Checking a proposed bound for a multi-spin Ising model in a transverse field on two triangles that share a side

Each site has a spin ½ with Pauli matrices X, Y, Z, and a string is a product of these. A bound on the lowest eigenvalue E₀ is claimed by adding the numbered lines. Is the proof sound, and is the claim true?
  (a) H = −Z₁Z₂Z₃ − Z₂Z₃Z₄ − 5X₁ − 5X₂ − 5X₃ − 4X₄
    (1) −5X₁ − 5X₂ − Z₁Z₂Z₃ ≥ −√51, as these anticommute
    (2) −5X₃ − Z₂Z₃Z₄ ≥ −√26, as these anticommute
    (3) −4X₄ ≥ −4
    Claim: E₀ ≥ −4 − √26 − √51
  (b) H = −Z₁Z₂Z₃ − Z₂Z₃Z₄ − X₁ − X₂ − X₃ − X₄
    (1) −X₂ ≥ −1
    (2) −X₁ − X₃ − Z₁Z₂Z₃ ≥ −√3, as these anticommute
    (3) −X₄ − Z₂Z₃Z₄ ≥ −√2, as these anticommute
    Claim: E₀ ≥ −1 − √2 − √3
  (c) H = −3Z₁Z₂Z₃ − Z₂Z₃Z₄ − 4X₁ − 4X₂ − 4X₃ − 4X₄
    (1) −4X₂ ≥ −4
    (2) −4X₁ − 4X₃ − 3Z₁Z₂Z₃ ≥ −√41, as these anticommute
    (3) −4X₄ − Z₂Z₃Z₄ ≥ −√17, as these anticommute
    Claim: E₀ ≥ −4 − √17 − √41
  (d) H = Z₁Z₂Z₃ + Z₂Z₃Z₄ − 2X₁ − 2X₂ − 2X₃ − 2X₄
    (1) −2X₁ ≥ −2
    (2) −2X₂ ≥ −2
    (3) Z₁Z₂Z₃ ≥ −1
    (4) −2X₄ + Z₂Z₃Z₄ ≥ −√5, as these anticommute
    Claim: E₀ ≥ −5 − √5

Proved bounds are rounded outwards (lower ones down, upper ones up). Percentages come from the rounded numbers as printed.

(a) Line by line:
(1) X₁ and X₂ commute, and leave the cross term 2(−5X₁)(−5X₂) = 50X₁X₂. The square is 51 + 50X₁X₂, so the minimum is −√101, not −√51.
(2) (−5X₃ − Z₂Z₃Z₄)² = 26, so the minimum is −√26.
(3) (−4X₄)² = 16, so the minimum is −4.
The left sides add up to H. With line (1) corrected, the argument proves only E₀ ≥ −√101 − √26 − 4 = −4 − √26 − √101 ≥ −19.1489, against the claimed −4 − √26 − √51 ≈ −16.2404.

For an upper bound, take the state with X₁ = X₂ = X₃ = X₄ = 1. Only products of the fixed strings have nonzero means, so ⟨Z₁Z₂Z₃⟩ = ⟨Z₂Z₃Z₄⟩ = 0. This gives ⟨H⟩ = −5 − 5 − 5 − 4 = −19. That is below the claimed bound, so the claim is false.

Hence −19.1489 ≤ E₀ ≤ −19, a gap of 0.78% of the trial energy's depth below the spectrum's mean (at 0). Numerically (uncertified) E₀ ≈ −19.0691, so the lower bound has 54% of the slack.

(b) Line by line:
(1) (−X₂)² = 1, so the minimum is −1.
(2) X₁ and X₃ commute, and leave the cross term 2(−X₁)(−X₃) = 2X₁X₃. The square is 3 + 2X₁X₃, so the minimum is −√5, not −√3.
(3) (−X₄ − Z₂Z₃Z₄)² = 2, so the minimum is −√2.
The left sides add up to H. With line (2) corrected, the argument proves only E₀ ≥ −1 − √5 − √2 = −1 − √2 − √5 ≥ −4.6503, against the claimed −1 − √2 − √3 ≈ −4.1463.

For an upper bound, start from the state with X₁ = X₂ = X₃ = X₄ = 1. With c = cos θ and s = sin θ, U = exp(iθG/2) has U†PU = cP + i·sPG if P anticommutes with G. Apply U in turn for
  G = Z₂Z₃Y₄, c₁ = 24/25, s₁ = 7/25
  G = Y₁Z₂Z₃, c₂ = 24/25, s₂ = 7/25
Only products of the fixed strings have nonzero means in the starting state, so ⟨Z₁Z₂Z₃⟩ = s₂ = 7/25, ⟨Z₂Z₃Z₄⟩ = s₁ = 7/25, ⟨X₁⟩ = c₂ = 24/25, ⟨X₂⟩ = ⟨X₃⟩ = c₁c₂ = 576/625, ⟨X₄⟩ = c₁ = 24/25. This gives ⟨H⟩ = −7/25 − 7/25 − 24/25 − 576/625 − 576/625 − 24/25 = −4.3232. That is below the claimed bound, so the claim is false.

Hence −4.6503 ≤ E₀ ≤ −4.3232, a gap of 7.6% of the trial energy's depth below the spectrum's mean (at 0). Numerically E₀ ≈ −4.3402, so the lower bound has 95% of the slack.

(c) Line by line:
(1) (−4X₂)² = 16, so the minimum is −4.
(2) X₁ and X₃ commute, and leave the cross term 2(−4X₁)(−4X₃) = 32X₁X₃. The square is 41 + 32X₁X₃, so the minimum is −√73, not −√41.
(3) (−4X₄ − Z₂Z₃Z₄)² = 17, so the minimum is −√17.
The left sides add up to H. With line (2) corrected, the argument proves only E₀ ≥ −4 − √73 − √17 = −4 − √17 − √73 ≥ −16.6672, against the claimed −4 − √17 − √41 ≈ −14.5262.

For an upper bound, take these blocks side by side (unnormalized, with Z = 1 on ↑):
  4|↑↑↑⟩ + 3|↑↑↓⟩ + 3|↑↓↑⟩ + 4|↑↓↓⟩ + 3|↓↑↑⟩ + 4|↓↑↓⟩ + 4|↓↓↑⟩ + 3|↓↓↓⟩ on sites 1, 2 and 3, with ⟨X₁⟩ = ⟨X₂⟩ = ⟨X₃⟩ = 24/25, ⟨Z₂Z₃⟩ = 0, ⟨Z₁Z₂Z₃⟩ = 7/25
  |↑⟩ + |↓⟩ on site 4, with ⟨X₄⟩ = 1, ⟨Z₄⟩ = 0
A term's mean is the product of its parts' means in the blocks. This gives ⟨H⟩ = −3·(7/25) − 4·(24/25) − 4·(24/25) − 4·(24/25) − 4 = −16.36. That is below the claimed bound, so the claim is false.

Hence −16.6672 ≤ E₀ ≤ −16.36, a gap of 1.9% of the trial energy's depth below the spectrum's mean (at 0). Numerically E₀ ≈ −16.4134, so the lower bound has 83% of the slack.

(d) Line by line:
(1) (−2X₁)² = 4, so the minimum is −2.
(2) (−2X₂)² = 4, so the minimum is −2.
(3) (Z₁Z₂Z₃)² = 1, so the minimum is −1.
(4) (−2X₄ + Z₂Z₃Z₄)² = 5, so the minimum is −√5.
The left sides add up to H − (−2X₃), not to H. With the missing term bounded by its size, the argument proves only E₀ ≥ −2 − 2 − 1 − √5 − 2 = −7 − √5 ≥ −9.2361, against the claimed −5 − √5 ≈ −7.2361.

For an upper bound, start from the state with X₁ = X₂ = X₃ = X₄ = 1. Apply U in turn for
  G = Z₂Z₃Y₄, c₁ = 40/41, s₁ = −9/41
  G = Y₁Z₂Z₃, c₂ = 40/41, s₂ = −9/41
Then ⟨Z₁Z₂Z₃⟩ = s₂ = −9/41, ⟨Z₂Z₃Z₄⟩ = s₁ = −9/41, ⟨X₁⟩ = c₂ = 40/41, ⟨X₂⟩ = ⟨X₃⟩ = c₁c₂ = 1600/1681, ⟨X₄⟩ = c₁ = 40/41. This gives ⟨H⟩ = −9/41 − 9/41 − 2·(40/41) − 2·(1600/1681) − 2·(1600/1681) − 2·(40/41) ≤ −8.1487. That is below the claimed bound, so the claim is false.

Hence −9.2361 ≤ E₀ ≤ −8.1487, a gap of 13% of the trial energy's depth below the spectrum's mean (at 0). Numerically E₀ ≈ −8.1677, so the lower bound has 98% of the slack.